Masses 1 and 2 with charges 3 and 1 in a 3D trap, at coupling 0.2

In the 3D continuum (ħ = 1), with no exchange symmetry imposed,
H = p₁²/2 + p₂²/4 + 3r₁²/2 + r₂²/2 + 0.6/r₁₂.
Bound the lowest energy E.

Final and intermediate bounds are rounded outwards (lower ones down, upper ones up), with their coefficients rounded in the safe direction. Gaps come from the printed bounds.

1. No repulsion. Dropping the positive repulsion leaves independent oscillators, so E ≥ (3/2)(√3 + √2/2) ≥ 3.6587.

2. Tangents. By convexity in r², g/r ≥ 3g/(2d) − gr²/(2d³):
d = 1.5: 0.6/r₁₂ ≥ 0.6 − 0.178r₁₂²/2
The potential is then at least 0.6 + Σ Kᵢⱼrᵢ·rⱼ/2, with K = [2.822, 0.178; 0.178, 0.822].

3. A sum of squares. For symmetric B and the mass matrix M, Σ ‖(∇ⱼ + (Br)ⱼ)ψ‖²/(2mⱼ) ≥ 0 says that the kinetic energy plus r·BM⁻¹Br/2 is at least (3/2)Σ Bᵢᵢ/mᵢ. B = [1.67, 0.08; 0.08, 1.27] leaves
K − BM⁻¹B = [0.0299, −0.0064; −0.0064, 0.00915],
which is diagonally dominant, hence nonnegative. Dropping it, E ≥ 0.6 + (3/2)(1.67 + 1.27/2) = 4.0575.

4. A Gaussian trial state. In exp(−r·Cr/20), ⟨pᵢ²⟩ = 0.15Cᵢᵢ, and each Cartesian component has the covariance 5C⁻¹. A component of rᵢⱼ has the variance σ² = 5(C⁻¹ᵢᵢ + C⁻¹ⱼⱼ − 2C⁻¹ᵢⱼ), and ⟨1/rᵢⱼ⟩ = √(2/π)/σ. Take C = [17, 1; 1, 12], whose leading minors are 17, 203, with C⁻¹ = [12, −1; −1, 17]/203.
Kinetic energy: 0.075(17 + 12/2) = 1.725
Trap: (15/2)(3·12 + 17)/203 ≤ 1.95813
Repulsion: √(81.2/π)·(0.6/√31) ≤ 0.54787
So E ≤ 1.725 + 1.95813 + 0.54787 = 4.231.

Result: 4.0575 ≤ E ≤ 4.231. The gap is 30.3% of the trial energy's rise above step 1, 0.5723.

Second case. With no exchange symmetry imposed,
H = p₁²/2 + p₂²/4 + 3r₁²/2 + r₂²/2 + 1.5/r₁₂.

1. No repulsion. Dropping the positive repulsion leaves independent oscillators, so E ≥ (3/2)(√3 + √2/2) ≥ 3.658.

2. Tangents. By convexity in r², g/r ≥ 3g/(2d) − gr²/(2d³):
d = 1.6: 1.5/r₁₂ ≥ 1.4062 − 0.367r₁₂²/2
The potential is then at least 1.4062 + Σ Kᵢⱼrᵢ·rⱼ/2, with K = [2.633, 0.367; 0.367, 0.633].

3. A sum of squares. B = [1.61, 0.17; 0.17, 1.09] leaves
K − BM⁻¹B = [0.02645, 0.00065; 0.00065, 0.01005],
which is diagonally dominant, hence nonnegative. Dropping it, E ≥ 1.4062 + (3/2)(1.61 + 1.09/2) ≥ 4.638.

4. A Gaussian trial state. Take C = [16, 2; 2, 10], whose leading minors are 16, 156, with C⁻¹ = [10, −2; −2, 16]/156.
Kinetic energy: 0.075(16 + 10/2) = 1.575
Trap: (15/2)(3·10 + 16)/156 ≤ 2.2116
Repulsion: √(62.4/π)·(1.5/√30) ≤ 1.2206
So E ≤ 1.575 + 2.2116 + 1.2206 ≤ 5.008.

Result: 4.638 ≤ E ≤ 5.008. The gap is 27.4% of the trial energy's rise above step 1, 1.35.

Third case. With no exchange symmetry imposed,
H = p₁²/2 + p₂²/4 + 3r₁²/2 + r₂²/2 + 3/r₁₂.

1. No repulsion. As in the last case.

2. Tangents. By convexity in r², g/r ≥ 3g/(2d) − gr²/(2d³):
d = 1.8: 3/r₁₂ ≥ 2.5 − 0.515r₁₂²/2
The potential is then at least 2.5 + Σ Kᵢⱼrᵢ·rⱼ/2, with K = [2.485, 0.515; 0.515, 0.485].

3. A sum of squares. B = [1.56, 0.26; 0.26, 0.9] leaves
K − BM⁻¹B = [0.0176, −0.0076; −0.0076, 0.0124],
which is diagonally dominant, hence nonnegative. Dropping it, E ≥ 2.5 + (3/2)(1.56 + 0.9/2) = 5.515.

4. A Gaussian trial state. Take C = [15, 3; 3, 8], whose leading minors are 15, 111, with C⁻¹ = [8, −3; −3, 15]/111.
Kinetic energy: 0.075(15 + 8/2) = 1.425
Trap: (15/2)(3·8 + 15)/111 ≤ 2.6352
Repulsion: √(44.4/π)·(3/√29) ≤ 2.0943
So E ≤ 1.425 + 2.6352 + 2.0943 ≤ 6.155.

Result: 5.515 ≤ E ≤ 6.155. The gap is 25.6% of the trial energy's rise above step 1, 2.497.